Moment hierarchy for the mixed-field Ising antiferromagnet on the pendant-spin star lattice, J = (1, 1, 1), g = 2, h = 0.3

Spins 1/2 with Pauli matrices X, Y, Z sit on the infinite star lattice with one extra site hanging from every site. Its 2D cell has twelve sites (A1 to A6, B1 to B6), and A6(0,−1) is A6 shifted by (0,−1) cells. Each cell's 15 bonds form three symmetry classes:
class 1, J₁ = 1: A1–A2, A1–A4, A2–A4, A3–A5, A3–A6, A5–A6 (making triangles)
class 2, J₂ = 1: A1–A6(0,−1), A2–A3, A4–A5(−1,0) (making dimers)
class 3, J₃ = 1: A1–B3, A2–B1, A3–B2, A4–B4, A5–B5, A6–B6 (to the pendant sites, making dimers)
H = Σ J ZᵢZⱼ − h Σ Xᵢ − g Σ Zᵢ counts each bond once, with g = 2 and h = 0.3. Bound the ground-state energy per site, e.

Bounds and proved ranges are rounded outwards (lower ends down, upper ends up). Gaps and percentages come from the printed numbers.

Let z₁, z₂, z₃ be the means of ⟨ZZ⟩ over each class, x(A), x(B) those of ⟨X⟩ over each letter's sites and m(A), m(B) those of ⟨Z⟩ over each letter's sites. Then e = 0.5 z₁ + 0.25 z₂ + 0.5 z₃ − 0.15 x(A) − 0.15 x(B) − m(A) − m(B). A site's X term anticommutes with its half of its bonds plus its Z term, of norm 4 at an A site and 2.5 at a B site. Their squares add, so e ≥ −(1/2)√(0.3² + 4²) − (1/2)√(0.3² + 2.5²) ≥ −3.2646.

Any state bounds e from above. These repeat a unit along the given cell vectors, perhaps with commuting or disjoint gates on top, so that interval arithmetic can evaluate them on the infinite lattice.
optimized unit | repeated by | e ≤
twelve unentangled spins | (1,0) (0,1) | −1.4692
twelve spins with 15 commuting gates exp(−iθSᶻSᶻ), one a bond, in local axes | (1,0) (0,1) | −1.4825
two 12-site clusters | (1,0) (1,−2) | −1.4791
one 12-site cluster joined by two 4-site gates | (1,0) (0,1) | −1.4844

The matrix ⟨P†Q⟩ over any list of operators is positive semidefinite in every state. A ground state averaged over symmetries keeps its energy, so entries can be equated under translations and 12 point operations, and many vanish or coincide by spin symmetries and time reversal. Optimizing over the remaining entries, or moments, is a semidefinite program, whose dual certificate is verified in interval arithmetic. Lists are centred on A1 and B1, with 1 included, and reach is the sum of an operator's sites' distances from the centre, in bonds. For example, with A1, A2, A6(0,−1), B3 as sites 0 to 3, the matrix's real part includes
P \ Q | Z₀ | Z₁ | Z₂ | Z₃ | iY₀
Z₀ | 1 | z₁ | z₂ | z₃ | x(A)
Z₁ | z₁ | 1 | ⟨Z₁Z₂⟩ | ⟨Z₁Z₃⟩ | 0
Z₂ | z₂ | ⟨Z₁Z₂⟩ | 1 | ⟨Z₂Z₃⟩ | 0
Z₃ | z₃ | ⟨Z₁Z₃⟩ | ⟨Z₂Z₃⟩ | 1 | 0
iY₀ | x(A) | 0 | 0 | 0 | 1

rung | operators added (how many at each centre) | moments | e ≥ | relative gap to −1.4844 | seconds
1 | X, Y, Z to reach 1 (15+6); H's own bond strings to reach 1 (4+1) | 43 | −1.5470 | 4.2% | <0.1
2 | X, Y, Z to reach 2 (36+15); H's own bond strings to reach 2 (5+1) | 131 | −1.5114 | 1.8% | <0.1
3 | other Pauli strings on bonds to reach 2 (40+8) | 366 | −1.4941 | 0.65% | 0.1
4 | products of spins two steps apart to reach 2 (108+27) | 1282 | −1.4929 | 0.57% | 1
5 | H's own bond strings to reach 4 (13+5); other Pauli strings on bonds to reach 4 (104+40); three-spin products to reach 2 (162+0) | 4062 | −1.4920 | 0.51% | 21
Three-spin products live on connected triples.

Starting from rung 4's −1.4929, each group of operators is either dropped or extended by one shell, and the extensions' gains were used to choose rung 5:
operators | e ≥ if dropped | next reach (how many) | moments | e ≥ if extended
X, Y, Z | −1.4931 | 3 (66+36) | 2010 | −1.4925
H's own bond strings | −1.5294 | 3 (12+4) | 1406 | −1.4928
other Pauli strings on bonds | −1.5001 | 3 (96+32) | 2290 | −1.4923
products of spins two steps apart | −1.4941 | 3 (144+27) | 1694 | −1.4927
three-spin products | absent | 2 (162+0) | 1364 | −1.4927
Dropping H's own bond strings costs most, 0.0365 or 429% of that rung's gap. Of the extensions that were run, that of other Pauli strings on bonds gains most, 0.0006 or 7.1% of that rung's gap.

Rung 5 raises the −3.2646 found by hand to −1.4920, with a separate certificate that isn't printed. So −1.4920 ≤ e ≤ −1.4844, which is 0.0152 to 0.0228 below the unentangled state's −1.4692. Diagonalizing 12 sites with periods (1,0) (0,1) gives an uncertified −1.4932, which the lower bound rules out for the infinite lattice. Minimizing and maximizing a mean under rung 4 and e ≤ −1.4844 bounds it too.
symmetry-averaged mean | rung 5, uncertified | best trial state | proved range
z₁ | −0.323 | −0.322 | −0.334 to −0.281
z₂ | −0.625 | −0.623 | −0.825 to −0.436
z₃ | 0.155 | 0.157 | not run
x(A) | 0.467 | 0.416 | not run
x(B) | 0.207 | 0.208 | not run
m(A) | 0.176 | 0.179 | not run
m(B) | 0.974 | 0.974 | ≥ 0.920
ZZ on A1–B1 (2 steps) | 0.178 | not run | 0.077 to 0.272
ZZ on A1–B6(0,−1) (2 steps) | 0.184 | not run | 0.082 to 0.284
ZZ on A1–B2 (3 steps) | 0.166 | not run | 0.061 to 0.264
ZZ on A1–B2(0,−1) (3 steps) | 0.167 | not run | not run
ZZ on A1–B5 (4 steps) | 0.174 | not run | not run

At other values of h, rung 4 and a state with commuting gates, its repeating unit and angles chosen afresh for each row, give these bounds, beside some of the rung's uncertified means:
h | e ≥ | e ≤ | relative gap | x(A) | x(B) | ZZ on A1–B1
0.1 | −1.4363 | −1.4329 | 0.24% | 0.38 | 0.07 | 0.17
0.5 | −1.5713 | −1.5534 | 1.2% | 0.56 | 0.33 | 0.18
0.7 | −1.6692 | −1.6442 | 1.5% | 0.64 | 0.42 | 0.19
1.1 | −1.9122 | −1.8831 | 1.5% | 0.77 | 0.57 | 0.20